Nucleation of superconductivity at a surface in a reversing magnetic field

The linearized Ginzburg–Landau operator H = −∂²/∂x² + (−i∂/∂y − A(x))² acts in the continuum half-plane, with ∂ψ/∂x = 0 at x = 0. The field B = A′ is −0.5 for 0 < x < 2, 2 for 2 < x < 2.5 and 1 for x > 2.5, and A(0) = 0. Enclose E, the bottom of the spectrum.

Bounds are rounded outwards (lower ones down, upper ones up), and the least values of G and the parabolas' minima are rounded down. Gaps come from the printed numbers.

Here A = −½x, 2x − 5 and x − 2.5 in turn. For ψ = e^(iky)f(x), the potential for f is (A − k)², with lowest level E(k).

From above, take f = 63 − 4x − 4x² on 0 < x < 3.5, and 0 elsewhere.
x | ∫f² | ∫f′² | ∫Af² | ∫A²f²
0 to 2 | 87886/15 | 992/3 | −37631/15 | 159566/105
2 to 2.5 | 17153/30 | 728/3 | −19001/60 | 46523/210
2.5 to 3.5 | 4208/15 | 2368/3 | 1096/15 | 3152/105
The best k is ⟨A⟩ ≈ −0.4101, with energy 0.2030 + 0.2639 − 0.1682, so E ≤ 0.299.

At k = −0.4, for any continuous F, expanding ∫(f′ + Ff)² ≥ 0 bounds E(k) by the least of G = F′ − F² + (A + 0.4)².
x | F | G | least
0 to 0.25 | 0.16x | 0.32 − 0.4x + 0.2244x² | 0.234
0.25 to 0.5 | −0.01 + 0.2x | 0.3599 − 0.396x + 0.21x² | 0.214
0.5 to 0.75 | −0.03 + 0.24x | 0.3991 − 0.3856x + 0.1924x² | 0.218
0.75 to 1 | −0.03 + 0.24x | 0.3991 − 0.3856x + 0.1924x² | 0.205
1 to 1.25 | −0.03 + 0.24x | 0.3991 − 0.3856x + 0.1924x² | 0.205
1.25 to 1.5 | −0.03 + 0.24x | 0.3991 − 0.3856x + 0.1924x² | 0.217
1.5 to 1.75 | 0.03 + 0.2x | 0.3591 − 0.412x + 0.21x² | 0.213
1.75 to 2 | 0.17 + 0.12x | 0.2511 − 0.4408x + 0.2356x² | 0.201
2 to 2.25 | −0.55 + 0.48x | 21.3375 − 17.872x + 3.7696x² | 0.209
2.25 to 2.5 | −0.73 + 0.56x | 21.1871 − 17.5824x + 3.6864x² | 0.222
above 2.5 | −1.33 + 0.8x | 3.4411 − 2.072x + 0.36x² | 0.459
The boundary term has the right sign, as F(0) = 0 ≥ 0, so E(−0.4) ≥ 0.201, against an uncertified estimate of 0.262.

Outside −3.5 ≤ k ≤ 2.5, |A − k| ≥ 2.5 for 0 ≤ x ≤ 2.5. Any zero of A − k then has 2.5 magnetic lengths of uniform field on each side. Cut out with Neumann ends, that oscillator starts above 0.98|B|, and the potential is higher everywhere else, so E(k) ≥ 0.98. In between, E(k) − k² is a minimum of functions linear in k, so it's concave and lies above its chords. Fine step potentials bound E(k) at each node:
k | E(k) ≥ | parabola below E back to the last node (rounded) | its minimum
−3.5 | 9.031 | – | –
−0.7 | 0.345 | k² + 1.0979k + 0.6235 | 0.345 at −0.7
−0.4 | 0.262 | k² + 0.8233k + 0.4313 | 0.261 at −0.41
0 | 0.397 | k² + 0.7375k + 0.3970 | 0.261 at −0.37
1.1 | 1.026 | k² − 0.5282k + 0.3970 | 0.327 at 0.26
2.5 | 1.000 | k² − 3.6186k + 3.7964 | 0.522 at 1.81
The weakest stretch, −0.4 to 0, gives E ≥ 0.261.

Finite elements at k = −0.394 give E ≤ 0.262195. Adding nodes where the bound is weakest, with each E(k) bounded to five places:
nodes | weakest k | lower | gap/max abs(B) | seconds
2 | 0.17 | −4.5 | 2.4 | 0.5
4 | −0.52 | 0.13 | 0.066 | 0.8
7 | −0.41 | 0.26207 | 6.3e-5 | 1
9 | −0.39 | 0.262157 | 1.9e-5 | 2
With 9 nodes, the parabolas stay above the unrounded upper bound outside [−0.4, −0.38], so any minimizing k lies there.

At k = −0.394, ⟨x⟩ ≈ 1.07, ⟨(A − k)²⟩ ≈ 0.111 and E″ ≈ 1.8, and the regions hold 0.8650, 0.0817 and 0.0533 of the state (uncertified). The band dips at least 0.737 below the bulk Landau level 1.